The octupole polarizability of a harmonic well with a Lorentzian bump, in three dimensions

One particle moves in the 3D continuum with H = −½∇² + V and V = r²/2 + 5/(r² + 1). The positive function ψ = (1 + r²) exp(−r²/2) solves Hψ = Eψ with E = 7/2, and so is the ground state. For W = r³ P₃(cos θ), bound α = 2⟨Wψ|(H − E)⁻¹|Wψ⟩/⟨ψ|ψ⟩ from both sides, using only averages in ψ. Bounds are rounded outwards. Widths are taken from the printed bounds; other table entries, intermediate steps and diagnostics use unrounded values.

As an exception, percentages come from the printed numbers.

The density ψ² has ⟨r⁴⟩ = 1425/124, ⟨r⁶⟩ = 14595/248 and ⟨r⁸⟩ = 180495/496. With u = rψ′/ψ, ⟨u²r⁴⟩ = 97335/496, ⟨u²r⁶⟩ = 1528065/992 and ⟨u²r⁸⟩ = 26891865/1984, and by parts ⟨2urᵏ⟩ = −(k + 3)⟨rᵏ⟩. The angular factor Y = P₃(cos θ) has mean square 1/7, and −r²∇²Y = 12Y.

For a trial response Fψ, the energy above E is ½⟨|∇F|²⟩, so Hylleraas's principle reads α ≥ ⟨4FW − |∇F|²⟩. With F = f(r)Y this is (1/7)⟨4fr³ − f′² − 12f²/r²⟩. The best multiple of r³ gives Kirkwood's α ≥ (1/7)×(14595/124)²/(29925/124) = 19321/2356 ≈ 8.200. Adding r⁵ gives the matrix [29925/124, 394065/248; 394065/248, 6678315/496] and source v = (14595/124, 180495/248), so f = 132745r³/224547 − 1176r⁵/74849 and α ≥ (1/7)×58.1465 ≈ 8.3066.

From above, take any flow J that carries the induced charge, −∇·(ψ²J) = 2ψ²W. Then ⟨4FW − |∇F|²⟩ = ⟨|J|² − |J − ∇F|²⟩, so α ≤ ⟨|J|²⟩ (Thomson's principle), with no need for a gap. For J = aY r̂ + br∇Y, any a(r) fixes 12b = 2r⁴ + ra′ + (2 + 2u)a, and α ≤ (1/7)⟨a² + 12b²⟩. A purely angular flow gives α ≤ (1/21)⟨r⁸⟩ = 8595/496 ≈ 17.33. For a = cr², the bound is (1/84)[180495/124 − 2×(72975/124)c + Bc²], with B = 4×(97335/496) − 28×(1425/124) = 57435/124. At c = 695/547 it is α ≤ 571585/67828 ≈ 8.427. Two terms have B = [57435/124, 739935/248; 739935/248, 11730285/496] and the source 5v, so a = 189715r²/127211 − 4360r⁴/127211 and α ≤ 8.3651.

With n terms on each side (powers 3, 5, 7, 9, … in f, and one lower in a):
n | ms | α ≥ | α ≤ | width/α
1 | 1 | 8.20 | 8.43 | 2.8%
2 | 4 | 8.306 | 8.366 | 0.72%
3 | 10 | 8.329 | 8.349 | 0.24%
4 | 17 | 8.3360 | 8.3437 | 0.092%
6 | 44 | 8.3390 | 8.3407 | 0.020%
8 | 87 | 8.33953 | 8.33996 | 0.0052%
12 | 210 | 8.339677 | 8.339724 | 0.00056%

Before rounding, the width is exactly ⟨|J − ∇F|²⟩. The flow accounts for 39% of it at n = 1 and 44% at n = 2. Kirkwood's value, 19321/2356, is 1.7% too low. Read backwards with the last row, Unsöld's α ≤ 2⟨W²⟩/Δ limits the gap Δ from E to this channel's spectrum to at most 2.017.